Magnetization steps of spins 1/2 on a polyhedron of 4 triangles and 12 quadrilaterals

All 16 sites have spin s = 1/2. H = Σ J Sᵢ·Sⱼ over 30 bonds:
J = 1 on the path 1–2–…–16, 1–6, 1–15, 2–5, 2–16, 3–10, 4–8, 4–9, 5–8, 6–13, 7–12, 9–12, 10–16, 11–14, 13–15, 14–16
Bound the lowest energy E(S) of each total spin. With M the total Sᶻ, which M are provably the ground state's in H − hM?

Bounds on E(S) are rounded outwards (lower ones down, upper ones up), and the largest ε is rounded up. Gaps, steps and percentages come from the printed numbers.

The polarized state has E(8) = 30×0.25 = 7.5. A magnon Σ uᵢS⁻ᵢ lowers this by ε if εuᵢ = Σⱼ J sⱼ(uᵢ − uⱼ). Here Σⱼ J sⱼ is 1.5 on {1,3,7,11} and 2 on {2,4,5,6,8,9,10,12…16}, which leads to ε(ε − 2)²(ε − 3)²(ε² − 5ε + 5)(ε³ − 5ε² + 7ε − 5/2)(ε³ − 5ε² + (15/2)ε − 13/4)² = 0. The largest ε is the top root of ε² − 5ε + 5, just under 3.6181. Magnons are bosons whose hard cores and SᶻSᶻ repulsion (J > 0) only raise the energy, so E(8 − k) ≥ 7.5 − 3.6181k, and ε is the saturation field.

For S = 2, split H − M into solvable pieces and their symmetry images, whose minima add up to a lower bound. S(A) sums the spins on the sites A, and a ⊗ b → c gives the sizes of two spins and of their sum. M′ is a piece's own M:
  0.5 S₂·S(1,3,5,16) is least at 1/2 ⊗ 2 → 3/2: 0.5×(−1.5) = −0.75; likewise S₆·S(1,5,7,13), S₁₀·S(3,9,11,16) and S₁₂·S(7,9,11,13)
  0.25 S(4,5,8)² is least at spin 1/2: 0.25×0.75 = 0.1875; likewise S(4,8,9)², S(13,14,15)² and S(14,15,16)²
  0.5 S(1,13)·S(6,15) − 0.5M′ is least at 1 ⊗ 1 → 0: 0.5×(−2) − 0.5×0 = −1 [8 images]
Bonds in several pieces get their full J: 2×0.5 = 1 on 1–2, 1–15, 2–5, 4–5, 4–8 (and bonds equivalent by symmetry). The pieces' fields total 2×0.5 = 1 on every site. Subtract the squares' s(s+1) terms, 2.25. The sum is −4×0.75 + 4×0.1875 − 8×1 − 2.25 = −12.5, so at M = S, E(S) ≥ −12.5 + S.

A moment bound minimizes ⟨H⟩ requiring only ⟨O†O⟩ ≥ 0 for spin polynomials O of a given degree, and that S² acts as S(S+1) in the moments used. From degree 2 it also uses two facts about a sector's lowest state: ⟨[H, Sᵢ·Sⱼ×Sₖ]⟩ = 0, and ⟨[O, [H, O]]⟩ ≥ 0 for O = Σ c Sᵢ·Sⱼ. At S = 2 the sizes are 23 (<0.1 s) and 772 (2 s) moments. Certified bounds on E(S), with the pieces retuned for each S:
S | multiplets | magnons ≥ | pieces ≥ | degree 1 ≥ | degree 2 ≥ | trial ≤
7 | 15 | 3.881 | 3.833 | −7.624 | 3.881 | 3.882
6 | 104 | 0.263 | 0.166 | −10.630 | 0.465 | 0.570
5 | 440 | −3.355 | −3.500 | −13.188 | −2.521 | −2.327
4 | 1260 | −6.973 | −7.000 | −15.306 | −4.986 | −4.748
3 | 2548 | −10.591 | −9.300 | −16.990 | −6.951 | −6.707
2 | 3640 | −14.209 | −10.500 | −18.248 | −8.432 | −8.209
1 | 3432 | −17.827 | −11.500 | −19.084 | −9.416 | −9.245
0 | 1430 | −21.445 | −11.500 | −19.501 | −9.880 | −9.781

Relative to the spectrum's width, about 7.5 + 9.781 = 17.281, the worst gaps to the trial energies are 67% for magnons (at S = 0), 15% for pieces (at S = 3), 67% for degree 1 (at S = 7) and 1.4% for degree 2 (at S = 3).

M = S is lowest wherever its trial energy − hS is below the lower bound − hS′ of every other spin S′. That proves these steps below saturation:
  M = 0 between h = 0 and −9.416 + 9.781 = 0.365
  M = 1 between h = −9.245 + 9.88 = 0.635 and −8.432 + 9.245 = 0.813
  M = 2 between h = −8.209 + 9.416 = 1.207 and −6.951 + 8.209 = 1.258
  M = 4 between h = −4.748 + 6.951 = 2.203 and −2.521 + 4.748 = 2.227
  M = 5 between h = −2.327 + 4.986 = 2.659 and 0.465 + 2.327 = 2.792
  M = 6 between h = 0.57 + 2.521 = 3.091 and 3.881 − 0.57 = 3.311
  M = 7 between h = 3.882 − 0.465 = 3.417 and 7.5 − 3.882 = 3.618
The widest of these, at M = 0, spans 10% of the saturation field. The table leaves M = 3 undecided.